The monomer–dimer gas on the square-centred square–octagon lattice with two types of bond

The infinite square-centred square–octagon lattice has sites A to E in each cell (r₁,r₂). With a bare letter meaning cell 0, the bonds of type 1 are the translates of A–B, A–C, A–D, B–C, B–E, C–D, C–E and D–E; those of type 2 are the translates of A–E(0,−1) and B–D(−1,0). Dimers cover bonds, no two sharing a site, with activity 3z on type 1 and z on type 2, where z = 1/2. Bound the pressure p = lim (ln Z)/N per site.

Bounds are rounded outwards (lower ones down, upper ones up). Gaps and percentages come from the printed numbers.

By Heilmann–Lieb the matching polynomial's roots are real, with squares x ≤ 4×9 = 36, as a path continues along bonds of total weight at most 9. So p is the mean of g(x) = ½ ln(1 + (1/2)x), whose derivatives alternate in sign. By Godsil, ⟨xᵏ⟩ counts closed walks of length 2k on the tree of self-avoiding paths, each outward step weighted by its activity over z.

From A, B, D or E, the paths of 1, 2, … steps weigh 10, 78, 492, 2322, 10620, and the closed walks of 2, 4, … steps 10, 10² + 2×3×7 + 3×9 + 9 = 178, 10³ + 2×10×78 + 2×3×7² + 3×9² + 9² + 492 = 3670, then 79966 and 1789522.
From C, the paths of 1, 2, … steps weigh 12, 84, 396, 2340, 12636, and the closed walks of 2, 4, … steps 12, 12² + 4×3×7 = 228, 12³ + 2×12×84 + 4×3×7² + 396 = 4728, then 101820 and 2244144.
With four rings of 3 bonds per cell, of total weight 108, the mean first departs from that on the tree of all non-reversing paths at k = 3: 20056/5 − 6×108/5 = 19408/5.

For k = 0, 1, …, the moments mₖ = ⟨xᵏ⟩ begin 1, 52/5, 188, 19408/5, 421684/5, 9402232/5, 213257488/5, 4901201224/5. The means of (36 − x)xᵏ begin 128/5, 932/5, 14432/5, 277004/5, 5778392/5, 125222864/5.

A Gauss, Radau or Lobatto rule replaces the spectrum by a few weighted nodes with the same moments up to order K, fixing none, one or both ends of x's range as nodes. The others are the roots of a polynomial that is orthogonal under the weight which vanishes at those ends. The rule integrates a Hermite interpolant of g, whose remainder has one sign, so rules with a node at 0 give lower bounds and the others upper bounds.
K = 1: Lobatto gives (32/45) g(0) + (13/45) g(36), so p ≥ 0.425.
   Gauss gives g(52/5), so p ≤ 0.913.
K = 2: Radau gives (499/1175) g(0) + (676/1175) g(235/13), so p ≥ 0.663.
   Radau gives 0.8914 g(233/32) + (499/4595) g(36) ≈ 0.684 + 0.160, so p ≤ 0.844.
K = 3: Lobatto gives 0.3767 g(0) + 0.5868 g(3608/233) + 0.03650 g(36) ≈ 0 + 0.6361 + 0.0537, so p ≥ 0.689.
   Gauss, from the roots of 499x² − 12040x + 31404, gives 0.5915 g(2.975) + 0.4085 g(21.15) ≈ 0.270 + 0.500, so p ≤ 0.770.
K = 4: Radau, from the roots of 2617x² − 76751x + 410677, gives 0.2544 g(0) + 0.4078 g(7.041) + 0.3378 g(22.29) ≈ 0 + 0.3076 + 0.4217, so p ≥ 0.729.
   Radau, from the roots of 20389x² − 458456x + 1039273, gives 0.55734 g(2.558) + 0.43313 g(19.93) + 0.0095321 g(36) ≈ 0.230 + 0.519 + 0.014, so p ≤ 0.763.
K = 5: Lobatto, from the roots of x² − 27.819x + 133.56, gives 0.23296 g(0) + 0.40335 g(6.169) + 0.36105 g(21.65) + 0.0026397 g(36) ≈ 0 + 0.2838 + 0.4459 + 0.0039, so p ≥ 0.733.
   Gauss, from the roots of 522313x³ − 18677270x² + 163010413x − 211391676, gives 0.4384 g(1.565) + 0.2712 g(11.29) + 0.2904 g(22.90) ≈ 0.127 + 0.257 + 0.366, so p ≤ 0.750.

Gaps are relative to the last row's midpoint, p ≈ 0.740, and K = 9 is skipped.
K | p ≥ | p ≤ | gap/p
6 | 0.7380 | 0.7468 | 1.2%
7 | 0.7385 | 0.7418 | 0.45%
8 | 0.7395 | 0.7413 | 0.24%
10 | 0.73996 | 0.74048 | 0.070%
11 | 0.74000 | 0.74023 | 0.031%
These rules and 11 exact moments took 0.2 s. The Mayer series begins 13/5 − 47/4 + 1213/15 − 105421/160 ≈ −587.2, with growing terms. At K = 8, knowing only x ≤ 72 gives p ≤ 0.7415, and having no ceiling p ≤ 0.7418, which multiply the gap by 1.1 and 1.3.

The covered share of the sites is ρ = ⟨zx/(1 + zx)⟩. Its derivatives in x alternate too, and the rules without the top node are Padé approximants. These are the first few.
ρ ≤ 52z/(5 + 52z) ≤ 0.8388
ρ ≥ 676z/(65 + 1175z) ≥ 0.5180
ρ ≤ (25948z + 157020z²)/(2495 + 60200z + 157020z²) ≤ 0.7270
ρ ≥ (136084z + 1531072z²)/(13085 + 383755z + 2053385z²) ≥ 0.6275
K = 11 gives 0.6568 ≤ ρ ≤ 0.6584. The Bethe approximation, which ignores rings, gives p ≈ 0.7489, and that lies 1.2% of p above the upper bound.